Order of two Bloch levels at k = (1/2, 1/2, 0) in a body-centred orthorhombic lattice with space group Ibam

A particle in the infinite continuum has H = −∇² + V, with

V = −0.4 C₁ − 0.3 C₂ + 0.6 C₃
C₁ = cos x cos y
C₂ = cos 2z
C₃ = sin x sin 2y cos z

The coordinates are the phases bᵢ·r of the conventional cell's reciprocal basis, so ∇² = ∂x² + 0.75∂y² + 1.25∂z², with energies in units of ħ²b₁²/2m. Reciprocal vectors G = (h, j, l) have integer entries with h + j + l even, and |G|² = h² + 0.75j² + 1.25l².

At Bloch vector k = (1/2, 1/2, 0), sector A is even under (x, y, z) → (−x, −y, −z) and (x, y, −z). Sector B is even under (x, y, −z), and odd under (−x, −y, −z). Bound their lowest levels, E_A and E_B, and Δ = E_B − E_A.

Bounds are rounded outwards (lower ones down, upper ones up), and each term in a sum's upper bound is rounded up. Percentages, and bounds on Δ for this V, come from the printed numbers.

Term by term V ≥ −(0.4×1 + 0.3×1 + 0.6×1) = −1.3, and subdividing the cell proves V ≥ v = −0.967.

Sector A has symmetrized waves of kinetic energy 0.4375, 1.6875, 1.9375, …, of which nine are needed.

function | kinetic energy t | mean square
f₁ = cos(x/2 + y/2) | 0.4375 | 1/2
f₂ = cos(x/2 − 3y/2) | 1.9375 | 1/2
f₃ = cos(3x/2 − y/2) | 2.4375 | 1/2
f₄ = cos(x/2 + 3y/2) cos z | 3.1875 | 1/4
f₅ = cos(3x/2 + 3y/2) | 3.9375 | 1/2
f₆ = cos(3x/2 − 3y/2) cos z | 5.1875 | 1/4
f₇ = cos(x/2 + y/2) cos 2z | 5.4375 | 1/4
f₈ = cos(x/2 − 5y/2) cos z | 6.1875 | 1/4
f₉ = cos(3x/2 + 5y/2) cos z | 8.1875 | 1/4

C₁f₁ = (1/4) f₁ + (1/4) f₂ + (1/4) f₃ + (1/4) f₅
C₂f₁ = f₇
C₃f₁ = −(1/4) f₄ + (1/4) f₆ + (1/4) f₈ − (1/4) f₉
Vf₁ = −0.1 f₁ − 0.1 f₂ − 0.1 f₃ − 0.15 f₄ − 0.1 f₅ + 0.15 f₆ − 0.3 f₇ + 0.15 f₈ − 0.15 f₉

So f₁ has energy θ = 0.4375 − 0.1 = 0.3375, and squared couplings (after normalization) w₂ = 0.1² = 0.01, w₃ = 0.1² = 0.01, w₄ = 0.15²/2 = 0.01125, w₅ = 0.1² = 0.01, w₆ = 0.15²/2 = 0.01125, w₇ = 0.3²/2 = 0.045, w₈ = 0.15²/2 = 0.01125 and w₉ = 0.15²/2 = 0.01125. W = V − v is nonnegative with mean 0.867 in f₁, so Cauchy–Schwarz gives W ≥ |Wf₁⟩⟨Wf₁|/⟨f₁, Wf₁⟩ (Aronszajn). This rank-one term lifts the lowest level of −∇² + v from −0.5295 to at least E, for any E between that and the next level, 0.7205, at which Σ w/(t + v − E) ≤ 0.867²/(E + 0.5295) − 0.867. At E = 0.289 the left side is 0.01/0.6815 + 0.01/1.1815 + 0.01125/1.9315 + 0.01/2.6815 + 0.01125/3.9315 + 0.045/4.1815 + 0.01125/4.9315 + 0.01125/6.9315 ≤ 0.0147 + 0.0085 + 0.0059 + 0.0038 + 0.0029 + 0.0108 + 0.0023 + 0.0017 = 0.0506 and the right is at least 0.0513, so E_A ≥ 0.289. V averages −0.1 in f₇, so f₁ + u f₇ has energy (0.3375 − 0.3 u + 2.66875 u²)/(1 + 0.5 u²), and u = 0.06 gives E_A ≤ 0.329.

Sector B starts at t = 0.4375, 1.6875, 1.9375, …, of which nine are needed.

function | t | mean square
g₁ = sin(x/2 + y/2) | 0.4375 | 1/2
g₂ = sin(x/2 − 3y/2) | 1.9375 | 1/2
g₃ = sin(3x/2 − y/2) | 2.4375 | 1/2
g₄ = sin(x/2 + 3y/2) cos z | 3.1875 | 1/4
g₅ = sin(3x/2 + 3y/2) | 3.9375 | 1/2
g₆ = sin(3x/2 − 3y/2) cos z | 5.1875 | 1/4
g₇ = sin(x/2 + y/2) cos 2z | 5.4375 | 1/4
g₈ = sin(x/2 − 5y/2) cos z | 6.1875 | 1/4
g₉ = sin(3x/2 + 5y/2) cos z | 8.1875 | 1/4

C₁g₁ = −(1/4) g₁ − (1/4) g₂ + (1/4) g₃ + (1/4) g₅
C₂g₁ = g₇
C₃g₁ = (1/4) g₄ + (1/4) g₆ − (1/4) g₈ − (1/4) g₉
Vg₁ = 0.1 g₁ + 0.1 g₂ − 0.1 g₃ + 0.15 g₄ − 0.1 g₅ + 0.15 g₆ − 0.3 g₇ − 0.15 g₈ − 0.15 g₉

Here θ = 0.4375 + 0.1 = 0.5375, and w₂ = 0.1² = 0.01, w₃ = 0.1² = 0.01, w₄ = 0.15²/2 = 0.01125, w₅ = 0.1² = 0.01, w₆ = 0.15²/2 = 0.01125, w₇ = 0.3²/2 = 0.045, w₈ = 0.15²/2 = 0.01125 and w₉ = 0.15²/2 = 0.01125. Now W has mean 1.067, and E = 0.48 lies between −0.5295 and 0.7205. The sum is 0.01/0.4905 + 0.01/0.9905 + 0.01125/1.7405 + 0.01/2.4905 + 0.01125/3.7405 + 0.045/3.9905 + 0.01125/4.7405 + 0.01125/6.7405 ≤ 0.0204 + 0.0101 + 0.0065 + 0.0041 + 0.0031 + 0.0113 + 0.0024 + 0.0017 = 0.0596, against 1.067²/1.0095 − 1.067 ≥ 0.0607, so E_B ≥ 0.48. V averages 0.1 in g₇, so g₁ + u g₇ has energy (0.5375 − 0.3 u + 2.76875 u²)/(1 + 0.5 u²), and u = 0.06 gives E_B ≤ 0.529.

So far 0.151 ≤ Δ ≤ 0.24, which already puts A lower. Now let P project on a sector's n functions of least kinetic energy, listed above or not. Ritz's upper bound ignores the rest. Schur's lower bound keeps the couplings to them, but lowers V to −0.967 among them. Aronszajn's lowers W = V + 0.967 ≥ 0 to WP(PWP)⁻¹PW, and also bounds the second level, which Temple's inequality needs.

sector | n | Ritz (upper) | Schur | Aronszajn | Temple | (upper − best lower)/splitting | time
A | 1 | 0.338 | 0.287 | 0.289 | 0.024 | 25% | 4 ms
A | 3 | 0.332 | 0.294 | 0.296 | 0.224 | 18% | 4 ms
A | 7 | 0.320 | 0.301 | 0.302 | 0.245 | 9.1% | 5 ms
A | 16 | 0.3060 | 0.3040 | 0.3040 | 0.2936 | 1.0% | 6 ms
A | 36 | 0.304228 | 0.304212 | 0.304212 | 0.304005 | 0.0081% | 8 ms
A | 80 | 0.30421310 | 0.30421303 | 0.30421303 | 0.30421171 | 3.5×10⁻⁵% | 16 ms
B | 1 | 0.538 | 0.478 | 0.481 | −0.119 | 29% | 4 ms
B | 3 | 0.531 | 0.492 | 0.494 | 0.414 | 19% | 4 ms
B | 7 | 0.519 | 0.498 | 0.499 | 0.440 | 10% | 4 ms
B | 16 | 0.5037 | 0.5020 | 0.5020 | 0.4928 | 0.86% | 6 ms
B | 36 | 0.502209 | 0.502191 | 0.502191 | 0.501956 | 0.0091% | 8 ms
B | 80 | 0.50219211 | 0.50219205 | 0.50219205 | 0.50219087 | 3.0×10⁻⁵% | 16 ms

Hence 0.19797895 ≤ Δ ≤ 0.19797908, and A is lower. Among all the levels at this k (uncertified), E_A is band 1 and E_B is band 2.

First-order perturbation theory gives Δ = 0.2. Second order gives 0.3375 − 0.01/1.5 − 0.01/2 − 0.01125/2.75 − 0.01/3.5 − 0.01125/4.75 − 0.045/5 − 0.01125/5.75 − 0.01125/7.75 ≈ 0.304109 for A, which is provably too low, by about 0.053% of |Δ|. For B it gives 0.5375 − 0.01/1.5 − 0.01/2 − 0.01125/2.75 − 0.01/3.5 − 0.01125/4.75 − 0.045/5 − 0.01125/5.75 − 0.01125/7.75 ≈ 0.504109, which is provably too high, by about 0.97% of |Δ|.

By Hellmann–Feynman, ⟨C⟩ is a level's slope in that term's amplitude. The means in the converged states are uncertified, and the last column is proved.

term | mean in f₁ | in state A | in g₁ | in state B | Δ without the term
C₁ | 1/4 | 0.32 | −1/4 | −0.18 | [−0.000001, 0.000001]
C₂ | 0 | 0.06 | 0 | 0.06 | [0.198, 0.199]
C₃ | 0 | −0.03 | 0 | −0.04 | [0.199, 0.200]